Weighted Anderson clusters for a spin-(½, 1, ½) Heisenberg strip with three sites, one square and one hexagon per cell

Each cell n ∈ ℤ has spins aₙ, bₙ and cₙ of lengths ½, 1 and ½ (ħ = 1), and

H = Σₙ [2 (aₙ·bₙ + bₙ·cₙ) + aₙ·bₙ₊₁ + bₙ·cₙ₊₁ + cₙ·aₙ₊₂].

Bound the ground-state energy per cell, e, by sharing each coupling among its copies in a finite cluster, equally and then optimally.

Gaps come from the printed, rounded bounds.

If the translates of K add up to H, then e is at least K's lowest level. All bounds are verified and rounded outwards. On the consecutive sites b₁, c₁, a₂, b₂, c₂, a₃, b₃ (written b₁…b₃), equal shares give

K = a₂·b₂ + a₃·b₃ + b₁·c₁ + b₂·c₂ + a₂·b₃ + b₁·c₂ + c₁·a₃.

The lowest sectors of K begin at −4.485 for total spin 0 (13 multiplets), −4.846 for 1 (30), −3.994 for 2 (29) and −2.035 for 3 (17). So e ≥ −4.846.

The lowest multiplet has ⟨a₂·b₂⟩ = −0.69 and ⟨a₃·b₃⟩ = −0.96; ⟨b₁·c₁⟩ = −0.96 and ⟨b₂·c₂⟩ = −0.69. To first order, moving part of a positive coupling to a copy with a higher mean raises the level. Optimizing and rounding gives

K = 1.5 a₂·b₂ + 0.5 a₃·b₃ + 0.5 b₁·c₁ + 1.5 b₂·c₂ + a₂·b₃ + b₁·c₂ + c₁·a₃.

The lowest sectors of K begin at −4.497 for total spin 0, −4.693 for 1, −4.549 for 2 and −3.018 for 3. So e ≥ −4.693.

Matrix-product states of bond dimension χ give e ≤ −4.009 (χ = 2), −4.175 (χ = 4), −4.405 (χ = 8), −4.427 (χ = 16) and −4.432 (χ = 32 to 48). For 7 of the 14 clusters tried, picked by their results, the table has the lower bound with equal shares, that level's total spin, and the bound with optimized shares. A gap is the distance to −4.432 as a fraction of |e| ≈ 4.432.

cluster | spins | states | equal shares | total spin | gap | optimized | gap | time
b₁…b₃ | 7 | 432 | −4.846 | 1 | 9.3% | −4.693 | 5.9% | 0.04 s
c₁…a₄ | 8 | 576 | −4.932 | 1 | 11% | −4.882 | 10% | 0.05 s
a₁…b₃ | 8 | 864 | −4.764 | ½ | 7.5% | −4.666 | 5.3% | 0.09 s
b₁…c₃ | 8 | 864 | −4.764 | ½ | 7.5% | −4.666 | 5.3% | 0.09 s
b₁…a₄ | 9 | 1728 | −4.811 | 1 | 8.6% | −4.603 | 3.9% | 0.2 s
b₁…b₄ | 10 | 5184 | −4.661 | 1 | 5.2% | −4.512 | 1.8% | 0.4 s
a₁…b₄ | 11 | 10368 | −4.621 | ½ | 4.3% | −4.506 | 1.7% | 1 s

So −4.506 ≤ e ≤ −4.432. The lower bound comes from the row a₁…b₄, whose shares are listed below. Optimized, b₁…a₄ already beats the −4.621 of eleven spins with equal shares. On b₁…a₄ optimizing gains 0.208. With the rest kept equal, reweighting aₙ·bₙ and bₙ·cₙ alone recovers 83% of the unrounded gain; bₙ·cₙ₊₁ and cₙ·aₙ₊₂ alone, 29% (separate gains need not add up).

On a₁…b₄, the rounded shares below, listed from left to right, prove e ≥ −4.506. At the optimum, some state of the lowest level gives all copies of a term one mean. The means are uncertified.

term | copies' means at equal shares | new shares | common mean at the optimum | trial state
aₙ·bₙ | −0.82, −0.80, −0.76, −0.97 | 0.12, 0.76, 1.06, 0.06 | −0.873 | −0.893
bₙ·cₙ | −0.96, −0.79, −0.83 | 0.12, 1.16, 0.72 | −0.871 | −0.893
aₙ·bₙ₊₁ | −0.56, −0.57, −0.55 | 0.1, 0.39, 0.51 | −0.428 | −0.406
bₙ·cₙ₊₁ | −0.57, −0.54 | 0.53, 0.47 | −0.439 | −0.406
cₙ·aₙ₊₂ | −0.10, −0.12 | 0.51, 0.49 | −0.151 | −0.048

Periodic rings have the uncertified energies per cell −4.2938 for 3 cells (above [−4.506, −4.432]) and −4.3703 for 4 (above).

With coupling J on aₙ·bₙ₊₁, bₙ·cₙ₊₁ and cₙ·aₙ₊₂, the cluster b₁…b₃ has these rounded best shares. The upper bounds use χ ≤ 16.

J | equal-share bound | shares of aₙ·bₙ | bₙ·cₙ | e ≥ | e ≤
0.25 | −4.051 | 1.25, 0.75 | 0.75, 1.25 | −4.046 | −4.026
0.5 | −4.220 | 1.5, 0.5 | 0.5, 1.5 | −4.172 | −4.108
1.5 | −5.724 | 1.4, 0.6 | 0.6, 1.4 | −5.513 | −4.936
2 | −6.756 | 1.25, 0.75 | 0.75, 1.25 | −6.583 | −5.592